First stop band of a dielectric stack of six layers

An infinite stack of period 1 has thicknesses d = 0.45, 0.15, 0.1, 0.1, 0.05 and 0.15 and permittivities ε = 3, 16, 9, 12, 1 and 2. Let ν be the period over the vacuum wavelength, and λ = (2πν)². At normal incidence −(p u′)′ = λ w u, with p = 1 and w = ε. Bound the edges ν₁ and ν₂ of the first gap.

Bounds are rounded outwards (lower ones down, upper ones up). Percentages come from the printed numbers, and those after “at least” are rounded down.

The edges are the two lowest antiperiodic eigenvalues λⱼ = 1/xⱼ, and by Hadamard's theorem the period's transfer matrix has (2 + tr T)/4 = Π(1 − λxⱼ). A layer with r = d/p, m = wd and φ² = λrm multiplies (u, pu′) by [[cos φ, r sin φ/φ], [−λm sin φ/φ, cos φ]]. The running product T is a power series with exact rational coefficients, shown here cut short and rounded:

through layer | r | m | T₁₁ | T₁₂ | T₂₁ | T₂₂
1 | 0.45 | 1.35 | 1 − 0.30375λ + 0.015377λ² | 0.45 − 0.0455625λ | −1.35λ + 0.13669λ² | 1 − 0.30375λ + 0.015377λ²
2 | 0.15 | 2.4 | 1 − 0.68625λ + 0.10811λ² | 0.6 − 0.181125λ | −3.75λ + 1.2527λ² | 1 − 1.5638λ + 0.24960λ²
3 | 0.1 | 0.9 | 1 − 1.1063λ + 0.27022λ² | 0.7 − 0.366λ | −4.65λ + 2.0526λ² | 1 − 2.1488λ + 0.49142λ²
4 | 0.1 | 1.2 | 1 − 1.6313λ + 0.55175λ² | 0.8 − 0.624875λ | −5.85λ + 3.6831λ² | 1 − 3.0488λ + 1.0769λ²
5 | 0.05 | 0.05 | 1 − 1.925λ + 0.73806λ² | 0.85 − 0.77833λ | −5.9λ + 3.7720λ² | 1 − 3.09λ + 1.1120λ²
6 | 0.15 | 0.3 | 1 − 2.8325λ + 1.3539λ² | 1 − 1.2621λ | −6.2λ + 4.4845λ² | 1 − 3.3675λ + 1.4170λ²

The full, unrounded product has
(2 + tr T)/4 ≈ 1 − 1.55 λ + 0.692733 λ² − 0.123111 λ³ + 0.0116559 λ⁴ − 0.000684288 λ⁵ + …

The xⱼ are the Green's operator's eigenvalues, all positive, and Newton's identities give its traces sₙ = Σ xⱼⁿ:
s₁ = Σr Σm/4 = 1×6.2/4 = 1.55
s₂ ≈ 1.55 s₁ − 0.692733 × 2 ≈ 1.01703
s₃ ≈ 1.55 s₂ − 0.692733 s₁ + 0.123111 × 3 ≈ 0.871993
s₄ ≈ 1.55 s₃ − 0.692733 s₂ + 0.123111 s₁ − 0.0116559 × 4 ≈ 0.791257
s₅ ≈ 1.55 s₄ − 0.692733 s₃ + 0.123111 s₂ − 0.0116559 s₁ + 0.000684288 × 5 ≈ 0.732952

Since x₁ ≤ s₁, ν₁ ≥ 0.127 (Lyapunov, Krein). The ratio sₙ/sₙ₋₁ bounds x₁ from below, being a weighted mean of the xⱼ. Likewise the roots of (s₃ − xs₂)(s₅ − xs₄) = (s₄ − xs₃)² are Ritz values, and bound x₁ and x₂ from below. From these s₂ to s₅, x² − 1.2503x + 0.29399 ≈ 0, so x₁ ≥ 0.93631 and x₂ ≥ 0.313. Each leaves less of s₅ for the other: x₁⁵ + x₂⁵ ≤ s₅, with x₂ ≤ x₁, gives x₁ ≤ 0.93899 and x₂ ≤ 0.422. The exact traces confirm all four. Without rounding, in terms of ν = 1/(2π√x), and ending at other traces, against a true gap of about 0.102128 (uncertified, from the roots of 2 + tr T):

last trace | ν₁ | ν₂ | share of the gap proved
1 | ≥ 0.127 | ≥ 0.180 | none
2 | [0.158, 0.197] | ≥ 0.188 | none
3 | [0.1628, 0.1719] | ≥ 0.201 | 28.5%
4 | [0.1638, 0.1661] | [0.218, 0.408] | 50.8%
5 | [0.16424, 0.16448] | [0.245, 0.285] | 78.8%
6 | [0.164301, 0.164320] | [0.2606, 0.2695] | 94.3%
7 | [0.1643066, 0.1643080] | [0.2652, 0.2670] | 98.8%
8 | [0.1643070, 0.1643072] | [0.26619, 0.26655] | 99.8%
9 | [0.1643070, 0.1643071] | [0.266385, 0.266457] | 99.95%

Nine traces take 24 ms and forbid 0.1643071 < ν < 0.266385, a band 47% as wide as its central frequency. By their upper bounds, the two edges supply at least 60% and 23% of s₁, and 94% and 5.2% of s₃. The travel time is Σ√(rm) ≈ 0.779 + 0.600 + 0.300 + 0.346 + 0.0500 + 0.212, so Bragg's condition gives ν ≈ 0.219, inside the gap.